Anticommuting sets for five Pauli strings on two qubits

Each site has a spin ½ with Pauli matrices X, Y, Z, and a string is a product of these. Enclose the lowest eigenvalue E₀ of
  (a) H = X₁X₂ − 2Z₁X₂ − 2Y₁X₂ − 2X₁Z₂ − 2Y₁Y₂
  (b) H = −2X₁X₂ + Z₁X₂ − 2Y₁X₂ − X₁Z₂ + Y₁Y₂
  (c) H = −X₁X₂ − Z₁X₂ + Y₁X₂ − X₁Z₂ − 2Y₁Y₂

Bounds are rounded outwards (lower ones down, upper ones up). Percentages come from the rounded numbers as printed.

(a) Giving each term its own lowest eigenvalue, E₀ ≥ −9. These terms anticommute:
  X₁X₂ with Z₁X₂, Y₁X₂, X₁Z₂
  Z₁X₂ with Y₁X₂
  Y₁X₂ with Y₁Y₂
A sum Σ aP of mutually anticommuting strings squares to Σ a², so it is at least −√(Σ a²). Splitting the terms into such groups,
  X₁X₂ − 2Z₁X₂ − 2Y₁X₂ ≥ −√(1 + 4 + 4) = −3
  −2X₁Z₂ − 2Y₁Y₂ ≥ −4 (term by term)
and E₀ ≥ −7.

Putting a = ⟨P⟩ gives Σ⟨P⟩² ≤ 1 on any such set. These inequalities can be added with weights, even where the sets overlap. The weighted sets
  1 × {X₁X₂, Z₁X₂, Y₁X₂}
  1 × {X₁X₂, X₁Z₂}
  1 × {Y₁X₂, Y₁Y₂}
add up to 2⟨X₁X₂⟩² + ⟨Z₁X₂⟩² + 2⟨Y₁X₂⟩² + ⟨X₁Z₂⟩² + ⟨Y₁Y₂⟩² ≤ 3. By Cauchy–Schwarz, with each squared coupling divided by its coefficient in that sum,
  ⟨H⟩² ≤ 3·(1/2 + 4 + 4/2 + 4 + 4) = 87/2,
so E₀ ≥ −√174/2 ≥ −6.5955.

For an upper bound, take the state (unnormalized, with Z = 1 on ↑):
  5|↑↑⟩ + (4 − 2i)|↑↓⟩ + 4|↓↑⟩ + (−5 + 2i)|↓↓⟩ on sites 1 and 2, with ⟨X₁X₂⟩ = −1/5, ⟨X₁Z₂⟩ = 44/45, ⟨Y₁X₂⟩ = 2/5, ⟨Y₁Y₂⟩ = 41/45, ⟨Z₁X₂⟩ = 8/9
This gives ⟨H⟩ = −1/5 − 2·(8/9) − 2·(2/5) − 2·(44/45) − 2·(41/45) = −59/9 ≤ −6.5555.

Hence −6.5955 ≤ E₀ ≤ −6.5555, a gap of 0.61% of the trial energy's depth below the spectrum's mean (at 0). Numerically (uncertified) E₀ ≈ −6.5826, so the upper bound has 68% of the slack. In the numerical ground state the sets have Σ⟨P⟩² ≈ 1.00, 1.00, 1.00. Equality in the bound would need, among other things, ⟨Z₁X₂⟩ ≈ 0.91 and ⟨Y₁X₂⟩ ≈ 0.45, where that state has 0.87 and 0.44.

(b) Term by term, E₀ ≥ −7. Grouping the terms,
  −2X₁X₂ + Z₁X₂ − 2Y₁X₂ ≥ −√(4 + 1 + 4) = −3
  −X₁Z₂ + Y₁Y₂ ≥ −2 (term by term)
and E₀ ≥ −5.

The weighted sets
  3 × {X₁X₂, Z₁X₂, Y₁X₂}
  2 × {X₁X₂, X₁Z₂}
  2 × {Y₁X₂, Y₁Y₂}
add up to 5⟨X₁X₂⟩² + 3⟨Z₁X₂⟩² + 5⟨Y₁X₂⟩² + 2⟨X₁Z₂⟩² + 2⟨Y₁Y₂⟩² ≤ 7. By Cauchy–Schwarz,
  ⟨H⟩² ≤ 7·(4/5 + 1/3 + 4/5 + 1/2 + 1/2) = 308/15,
so E₀ ≥ −4.5314.

For an upper bound, take the state:
  6|↑↑⟩ + (−2 − 2i)|↑↓⟩ + (3 − i)|↓↑⟩ + (5 + 3i)|↓↓⟩ on sites 1 and 2, with ⟨X₁X₂⟩ = ⟨Y₁X₂⟩ = 13/22, ⟨X₁Z₂⟩ = 17/22, ⟨Y₁Y₂⟩ = −17/22, ⟨Z₁X₂⟩ = −6/11
This gives ⟨H⟩ = −2·(13/22) − 6/11 − 2·(13/22) − 17/22 − 17/22 = −49/11 ≤ −4.4545.

Hence −4.5314 ≤ E₀ ≤ −4.4545, a gap of 1.7% of the trial energy's depth below the spectrum's mean (at 0). Numerically E₀ ≈ −4.4641, so the lower bound has 88% of the slack. In the ground state the sets have Σ⟨P⟩² ≈ 1.00, 0.96, 0.96. Equality in the bound would need, among other things, ⟨X₁X₂⟩ ≈ 0.62, ⟨Y₁X₂⟩ ≈ 0.62 and ⟨X₁Z₂⟩ ≈ 0.77, where that state has 0.58, 0.58 and 0.79.

(c) Term by term, E₀ ≥ −6. Grouping the terms,
  −X₁X₂ − Z₁X₂ ≥ −√(1 + 1) = −√2
  Y₁X₂ − 2Y₁Y₂ ≥ −√(1 + 4) = −√5
  −X₁Z₂ ≥ −1
and E₀ ≥ −1 − √2 − √5 ≥ −4.6503.

The weighted sets
  1 × {X₁X₂, Z₁X₂, Y₁X₂}
  1 × {X₁X₂, X₁Z₂}
  2 × {Y₁X₂, Y₁Y₂}
add up to 2⟨X₁X₂⟩² + ⟨Z₁X₂⟩² + 3⟨Y₁X₂⟩² + ⟨X₁Z₂⟩² + 2⟨Y₁Y₂⟩² ≤ 4. By Cauchy–Schwarz,
  ⟨H⟩² ≤ 4·(1/2 + 1 + 1/3 + 1 + 4/2) = 58/3,
so E₀ ≥ −4.3970.

For an upper bound, take the state:
  3|↑↑⟩ + (5 + i)|↑↓⟩ + 5|↓↑⟩ + (−3 − i)|↓↓⟩ on sites 1 and 2, with ⟨X₁X₂⟩ = 16/35, ⟨X₁Z₂⟩ = 31/35, ⟨Y₁X₂⟩ = −8/35, ⟨Y₁Y₂⟩ = 34/35, ⟨Z₁X₂⟩ = 6/7
This gives ⟨H⟩ = −16/35 − 6/7 − 8/35 − 31/35 − 2·(34/35) = −153/35 ≤ −4.3714.

Hence −4.3970 ≤ E₀ ≤ −4.3714, a gap of 0.59% of the trial energy's depth below the spectrum's mean (at 0). Numerically E₀ ≈ −4.3855, so the upper bound has 55% of the slack. In the ground state the sets have Σ⟨P⟩² ≈ 1.00, 0.99, 1.00. Equality in the bound would need, among other things, ⟨Z₁X₂⟩ ≈ 0.91 and ⟨X₁X₂⟩ ≈ 0.45, where that state has 0.86 and 0.42.